Two qubits with XX coupling, and one mode with transverse coupling

With Pauli matrices X, Y, Z and an untruncated oscillator a, in units of a's quantum,
H = 0.25Z₁ + 0.5Z₂ − 0.5X₁X₂ + a†a + (X₁ − X₂)(a + a†).
Bound the ground energy E from below, by sums of squares and by constraints on the ground state's moments.

Bounds are rounded outwards (lower ones down, upper ones up). Gaps and percentages come from the printed numbers, unless stated otherwise.

H is real and commutes with Z₁Z₂(−1)^(a†a). A Ritz state with up to 20 quanta gives E ≤ −3.548715, which is S ≈ 2.65 below the uncoupled level at −0.901. Dropping the square A†A with A = X₁ − X₂ + a leaves −2 + 0.25Z₁ + 0.5Z₂ + 1.5X₁X₂, so E ≥ −3.6771, a gap of 0.048 S.

Any other squares A†A may be dropped too, if what remains acts on the qubits alone. Letting A combine a, a† and qubit operators of the same symmetry gives −3.5679, closing 85% of that gap. Further terms in A, the best pair first, with the runners-up in brackets:
X₁X₂a and X₁X₂a†: −3.5509, 98% closed (in their place, the pair with Z₁Z₂a would reach about −3.5614 and that with Y₁Y₂a −3.5616).

Allowing every A that is linear in the oscillator is the same as minimizing ⟨H⟩ over moments of degree 2 with all ⟨A†A⟩ ≥ 0, and gives −3.5501. An eigenstate also has ⟨[H, O]⟩ = 0, which that optimum violates. Of the most violated cases, these four gain most, with shares from unrounded bounds:
[H, X₁Z₂a] = −Z₂ + iX₁Y₂ + iY₂a − X₁Z₂a + 0.5iY₁Z₂a + 2i(X₁Y₂a² + X₁Y₂a†a) has the mean −0.11. Imposed alone, it closes 23% of what is left.
[H, Z₁X₂a] = Z₁ − iY₁X₂ + iY₁a − Z₁X₂a + iZ₁Y₂a − 2i(Y₁X₂a² + Y₁X₂a†a) has the mean 0.11. Imposed alone, it closes 21% of what is left.
[H, X₁X₂a²] = 2(X₁a − X₂a) − 2X₁X₂a² + iX₁Y₂a² + 0.5iY₁X₂a² has the mean −0.058. Imposed alone, it closes 5.4% of what is left.
[H, iY₂a] = Z₂ − iX₁Y₂ + X₂a − iY₂a + X₁Z₂a + 2(Z₂a² + Z₂a†a) has the mean −0.11. Imposed alone, it closes 4.5% of what is left.
A ground state has ⟨O†[H, O]⟩ ≥ 0 as well, since O cannot lower its energy. One case limits the fourth moment:
O = a²: ⟨2(X₁a†²a − X₂a†²a) + 2a†²a²⟩ ≤ 0.

In the table O runs over the products whose commutator fits the degree, and ⟨Oᵢ†[H, Oⱼ]⟩ is a positive matrix.
constraints | moments | lower bound | gap/S | time
degree 2: squares | 27 | −3.5501 | 5.2e-4 | 10 ms
and [H, O] | 27 | −3.54905 | 1.3e-4 | 10 ms
and O†[H, O] | 27 | −3.54899 | 1.0e-4 | 40 ms
degree 4: squares alone | 65 | −3.5501 | 5.2e-4 | 40 ms
and O†[H, O] for O = a² | 65 | −3.54954 | 3.1e-4 | 30 ms
and [H, O] | 65 | −3.54883 | 4.3e-5 | 30 ms
and O†[H, O] | 65 | −3.548746* | 1.2e-5 | 0.1 s
*Proved, but the solver was too inaccurate to tell whether these constraints give more.
Squares of degree 4 alone gain nothing, as their quartic terms cannot cancel. The solver's residuals are bounded with the ground state's ‖aᵏψ‖ ≤ 2ᵏ, which follows from taking those powers for O. Maximizing ⟨H⟩ under the last row's constraints gives E ≤ −3.54859 with no trial state.

With ⟨H⟩ held below the Ritz bound, the sixth row encloses these moments of the equal mixture of ground states:
moment | first row's optimum (uncertified) | proved
⟨Z₁⟩ | −0.089 | [−0.081, −0.078]
⟨Z₂⟩ | −0.155 | [−0.157, −0.155]
⟨X₁X₂⟩ | −0.984 | [−0.9833, −0.9825]
⟨X₁a⟩ | −1.976 | [−1.978, −1.975]
⟨X₂a⟩ | 1.960 | [1.958, 1.961]
⟨a²⟩ | 3.936 | [3.933, 3.939]
⟨a†a⟩ | 3.930 | [3.925, 3.934]